A moment hierarchy for spins 1/2 on a polyhedron of 14 triangles and 6 pentagons

All 18 sites have spin s = 1/2. H = Σ J Sᵢ·Sⱼ over 36 bonds:
J = 1 on the path 1–2–…–18, 1–3, 1–7, 1–8, 2–11, 2–18, 3–5, 4–15, 4–17, 5–13, 6–9, 6–13, 7–9, 8–10, 10–12, 11–18, 12–14, 14–16, 15–17, 16–18
It has 262,144 states and 12 site symmetries. Enclose its ground-state energy E₀.

Bounds are rounded outwards (lower ones down, upper ones up). Gaps and percentages come from the printed bounds.

Luttinger–Tisza. The matrix J has det(x − J) = (x + 2)⁶(x + 1)²(x − 1)²(x − 2)(x − 4)(x² − 2x − 4)(x² − 2x − 1)². Its lowest eigenvalue is −2 (6-fold), so J + μ ⪰ 0 for μ = 2. Then H + ½Σ μSᵢ² is a sum of squares, and E₀ ≥ −½Σ μ s(s+1) = −½(18×2×0.75) ≥ −13.5000. With s² instead, unentangled states have ⟨H⟩ ≥ −4.5000.

Or split H into solvable pieces and their symmetry images, and add up the minima. S(A) sums the spins on the sites A:
  0.5 S(1,2,3)² ≥ 0.5×(1/2)×(3/2) = 0.375; likewise S(2,11,18)², S(3,4,5)², S(5,6,13)², S(10,11,12)² and S(12,13,14)²
  0.5 S(1,7,8)² ≥ 0.5×(1/2)×(3/2) = 0.375; likewise S(4,15,17)², S(6,7,9)², S(8,9,10)², S(14,15,16)² and S(16,17,18)²
Subtract the squares' s(s+1) terms, 18×0.75 = 13.5. So E₀ ≥ 6×0.375 + 6×0.375 − 13.5 = −9. Luttinger–Tisza's optimum would make 0.5 S(1,2,3)² ≈ 0.00, below its minimum.

From above, couple spins of sizes a and b to c (a ⊗ b → c), step by step. In a coupled state Sᵢ acts as gᵢS(A) (projection theorem), with g = 1 at first. Joining A to B adds the energy K times the product S(A)·S(B), where K = Σ J gᵢgⱼ over the bonds between them:
  Align S(2,16) to 1: g = 1/2.
  Align S(7,10) to 1: g = 1/2.
  Align S(8,9) to 1: g = 1/2, inner bonds 1×0.25 = 0.25.
  Align S(11,14) to 1: g = 1/2.
  Align S(15,18) to 1: g = 1/2.
  S₆ with S₁₃, 1/2 ⊗ 1/2 → 0: product (0 − 0.75 − 0.75)/2 = −0.75, K = 1, energy −0.75.
  S₁ with S₃, 1/2 ⊗ 1/2 → 0: product (0 − 0.75 − 0.75)/2 = −0.75, K = 1, energy −0.75.
  S(15,18) with S₁₇, 1 ⊗ 1/2 → 1/2: product (0.75 − 2 − 0.75)/2 = −1, K = 2×1×(1/2) = 1, energy −1; g scales by (2 − 1)/0.75 = 4/3 and −1/3.
  S(7,10) with S(8,9), 1 ⊗ 1 → 0: product (0 − 2 − 2)/2 = −2, K = 4×1×(1/2)×(1/2) = 1, energy −2.
  S₄ with S₅, 1/2 ⊗ 1/2 → 0: product (0 − 0.75 − 0.75)/2 = −0.75, K = 1, energy −0.75.
  S(2,16) with S(15,17,18), 1 ⊗ 1/2 → 1/2: product (0.75 − 2 − 0.75)/2 = −1, K = 3×1×(1/2)×(2/3) + 1×(−1/3)×(1/2) = 5/6, energy −5/6; g scales by (2 − 1)/0.75 = 4/3 and −1/3.
  S(2,15,16,17,18) with S₁₂, 1/2 ⊗ 1/2 → 1: product (2 − 0.75 − 0.75)/2 = 0.25, K = 0, energy 0; g scales by 1/2 and 1/2.
  S(2,12,15,16,17,18) with S(11,14), 1 ⊗ 1 → 0: product (0 − 2 − 2)/2 = −2, K = 2×1×(1/3)×(1/2) + 2×1×(1/2)×(1/2) + 2×1×(−1/9)×(1/2) = 13/18, energy −13/9.
So E₀ ≤ 0.25 − 3×0.75 − 1 − 2 − 5/6 − 13/9 = −131/18, with S = 0.

Matrix-product states of spin 0 keeping 10, 30, 100 and 126 multiplets (2 s) certify E₀ ≤ −8.0413, −8.0873, −8.0883 and −8.0883. From below, minimize ⟨H⟩ over moments that obey ⟨O†O⟩ ≥ 0 for O in a growing span of operators, and two commutator conditions that any ground state meets. Quadratics are Sᵢ·Sⱼ, Sᵢ×Sⱼ and the symmetric traceless tensors SᵢᵃSⱼᵇ. Gaps are relative to the best trial energy, −8.0883:
  the identity and the 18 spins, which is Luttinger–Tisza with the best μ (19 moments, <0.1 s): E₀ ≥ −13.5000, gap 67%
  + quadratics on the 36 bonds (174 moments, 0.1 s): E₀ ≥ −9.0001, gap 11%
  + quadratics on 96 pairs within distance 2 (698 moments, 1 s): E₀ ≥ −8.8027, gap 8.8%
  + quadratics on all 153 pairs (843 moments, 3 s): E₀ ≥ −8.6614, gap 7.1%
  + ⟨[H, Sᵢ·Sⱼ×Sₖ]⟩ = 0 (843 moments, 3 s): E₀ ≥ −8.6349, gap 6.8%
  + ⟨[O†, [H, O]]⟩ ≥ 0 (843 moments, 11 s): E₀ ≥ −8.5838, gap 6.1%
  + Sᵢ(Sⱼ·Sₖ) and Sᵢ·Sⱼ×Sₖ on connected sites (3340 moments, 29 s): E₀ ≥ −8.3045, gap 2.7%
So −0.46137 ≤ E₀/18 ≤ −0.44935. Entanglement gains at least −4.5 + 8.0883 = 3.5883, and the enclosure's width, 0.2162, is 6.0% of that.

The quadratics gain 4.8386 in reaching −8.6614. That bound falls to −8.7862 (3% of the gain lost) without Sᵢ·Sⱼ, falls to −8.8617 (4% of the gain lost) without Sᵢ×Sⱼ and falls to −8.7190 (1% of the gain lost) without the tensors.

Uncertified mean ⟨Sᵢ·Sⱼ⟩ in the last relaxation (trial state in brackets), for 75 of the 153 pairs:
  distance 1: −0.213 (−0.161) on 12 pairs like 1–2, −0.238 (−0.230) on 12 pairs like 1–7, −0.258 (−0.318) on 6 pairs like 2–3, −0.225 (−0.249) on 6 pairs like 7–8
  distance 2: 0.051 (0.034) on 6 pairs like 1–4, 0.026 (0.031) on 12 pairs like 1–5, −0.060 (−0.151) on 6 pairs like 1–6
  distance 3: 0.003 (0.024) on 12 pairs like 1–12
  distance 4: −0.005 (−0.034) on 3 pairs like 1–14
The pieces' gap of 11% arises as the trial state's unrounded correlations give 0.5 S(1,2,3)² ≈ 0.49 against 0.375 and 0.5 S(1,7,8)² ≈ 0.42 against 0.375.

With ⟨H⟩ at most the trial energy, quadratics and commutators certify that in any ground state ⟨Sᵢ·Sⱼ⟩, averaged over the 12 pairs like 1–2, is in [−0.374, −0.088], out of [−0.75, 0.25]. Likewise S(S+1) ≤ 4.4, so the total spin is at most 1.